Quantum free energy of scalar vibrations on the triakis triangular lattice with two types of bond at T = 1/8

The infinite triakis triangular lattice has sites A, B and C in each cell (r₁,r₂). With a bare letter meaning cell 0, the bonds of type 1 are the translates of A–B, A–B(−1,0), A–B(0,−1), B–B(1,0), B–B(0,1) and B–B(1,−1); those of type 2 are the translates of B–C, B–C(−1,0) and B–C(0,−1). Each site has one displacement u, with mass 1. Bonds have energy ½κ(u − u′)², with κ = 2 on type 1 and 1 on type 2. With ħ and Boltzmann's constant 1, bound W, the excess of the quantum over the classical free energy per mode.

Bounds are rounded outwards (lower ones down, upper ones up), and the gaps between them come from the printed numbers. The factor by which the site weights grow is rounded up to a multiple of 1/2.

W is the mean of g = T ln(sinh y/y), y = 4√x, over the eigenvalues x = ω² of D, the matrix of force constants. As a sum of T ln(1 + x/ν²) over Matsubara frequencies ν, g(x) has derivatives of alternating sign. The absolute entries of D map the site weights (1, 4, 1) to (30, 141, 15), at most 71/2 times as much, so x ≤ 71/2.

Summing the squares in a row of Dᵏ gives the diagonal of D²ᵏ.
At A, D²: 6² + 3×2² = 48; D⁴: 48² + 3×46² + 3×8² + 15×4² + 3×2² = 9096; D⁶: 3×952² + 564² + 3×316² + 6×142² + 3×96² + 6×92² + 3×44² + 6×24² + 9×16² + 6×12² + 12×8² + 6×4² = 3549288.
At B, D²: 21² + 9×2² + 3×1² = 480; D⁴: 480² + 6×71² + 3×46² + 3×20² + 9×8² + 15×4² + 6×2² = 269034; D⁶: 11268² + 6×2125² + 3×952² + 6×416² + 3×398² + 3×316² + 6×184² + 3×146² + 6×142² + 6×65² + 18×24² + 3×16² + 6×12² + 15×8² + 6×4² = 159020076.
At C, D²: 3² + 3×1² = 12; D⁴: 3×20² + 12² + 6×4² + 9×2² + 6×1² = 1482; D⁶: 3×398² + 3×146² + 4×96² + 6×65² + 3×44² + 6×17² + 12×12² + 3×8² + 18×4² + 6×2² = 611148.

For k = 0, 1, …, the moments mₖ = ⟨xᵏ⟩ begin 1, 10, 180, 3976, 93204, 2236400, 54393504, 1336000732. The means of (71/2 − x)xᵏ begin 51/2, 175, 2414, 47944, 1072342, 24998696.

A Gauss, Radau or Lobatto rule replaces the spectrum by a few weighted nodes with the same moments up to order K, fixing none, one or both ends of x's range as nodes. The others are the roots of a polynomial that is orthogonal under the weight which vanishes at those ends. The rule integrates a Hermite interpolant of g, whose remainder has one sign, so rules with a node at 0 give lower bounds and the others upper bounds.
K = 1: Lobatto gives (51/71) g(0) + (20/71) g(71/2), so W ≥ 0.703.
   Gauss gives g(10), so W ≤ 1.178.
K = 2: Radau gives (4/9) g(0) + (5/9) g(18), so W ≥ 0.933.
   Radau gives 0.8904 g(350/51) + (320/2921) g(71/2) ≈ 0.8277 + 0.2734, so W ≤ 1.102.
K = 3: Lobatto gives 0.3609 g(0) + 0.5845 g(2414/175) + 0.05458 g(71/2) ≈ 0 + 0.8376 + 0.1362, so W ≥ 0.973.
   Gauss, from the roots of 5x² − 136x + 460, gives 0.6867 g((68 − 2√581)/5) + 0.3133 g((68 + 2√581)/5) ≈ 0.446 + 0.612, so W ≤ 1.058.
K = 4: Radau, from the roots of 920x² − 27045x + 121018, gives 0.1336 g(0) + 0.5819 g(5.506) + 0.2845 g(23.89) ≈ 0 + 0.469 + 0.565, so W ≥ 1.034.
   Radau, from the roots of 15466x² − 400061x + 1281402, gives 0.6668 g(3.745) + 0.3234 g(22.12) + 0.009843 g(71/2) ≈ 0.417 + 0.614 + 0.025, so W ≤ 1.056.
K = 5: Lobatto, from the roots of x² − 28.064x + 113.16, gives 0.096670 g(0) + 0.6007 g(4.881) + 0.29847 g(23.18) + 0.0041860 g(71/2) ≈ 0 + 0.448 + 0.582 + 0.010, so W ≥ 1.040.
   Gauss, from the roots of 8084x³ − 335216x² + 3717359x − 8976694, gives 0.6067 g(3.339) + 0.1539 g(13.50) + 0.2394 g(24.62) ≈ 0.351 + 0.218 + 0.484, so W ≤ 1.053.

Gaps are relative to the last row's midpoint, W ≈ 1.05, and some odd K are skipped.
K | W ≥ | W ≤ | gap/W
6 | 1.0469 | 1.0520 | 0.49%
7 | 1.0476 | 1.0509 | 0.31%
8 | 1.0489 | 1.0507 | 0.17%
10 | 1.04995 | 1.05046 | 0.049%
12 | 1.05006 | 1.05031 | 0.024%
14 | 1.050139 | 1.050229 | 0.0086%
16 | 1.050174 | 1.050216 | 0.0040%
18 | 1.050183 | 1.050203 | 0.0019%
20 | 1.0501909 | 1.0501994 | 0.00081%
These rules and 20 exact moments took 0.2 s. The Wigner–Kirkwood series begins 10/3 − 32 + 290816/405 − 3534848/175 ≈ −19510, with growing terms. Over a range of T, K = 8 gives:
T | W ≥ | W ≤
1/2 | 0.601693 | 0.601698
1/4 | 0.84596 | 0.84624
1/8 | 1.0489 | 1.0507
1/16 | 1.1925 | 1.1962
1/32 | 1.2853 | 1.2906

Doubling the mass of every B changes the moments to 1, 13/2, 235/4, 5041/8, 116891/16, …, and K = 20 then gives 0.8462944 ≤ W′ ≤ 0.8462952. The reduced isotopic partition-function ratio r per B has ln r = 3(W − W′)/T, so 4.89349 ≤ ln r ≤ 4.89372, where Bigeleisen and Mayer's first-order formula gives 28.0.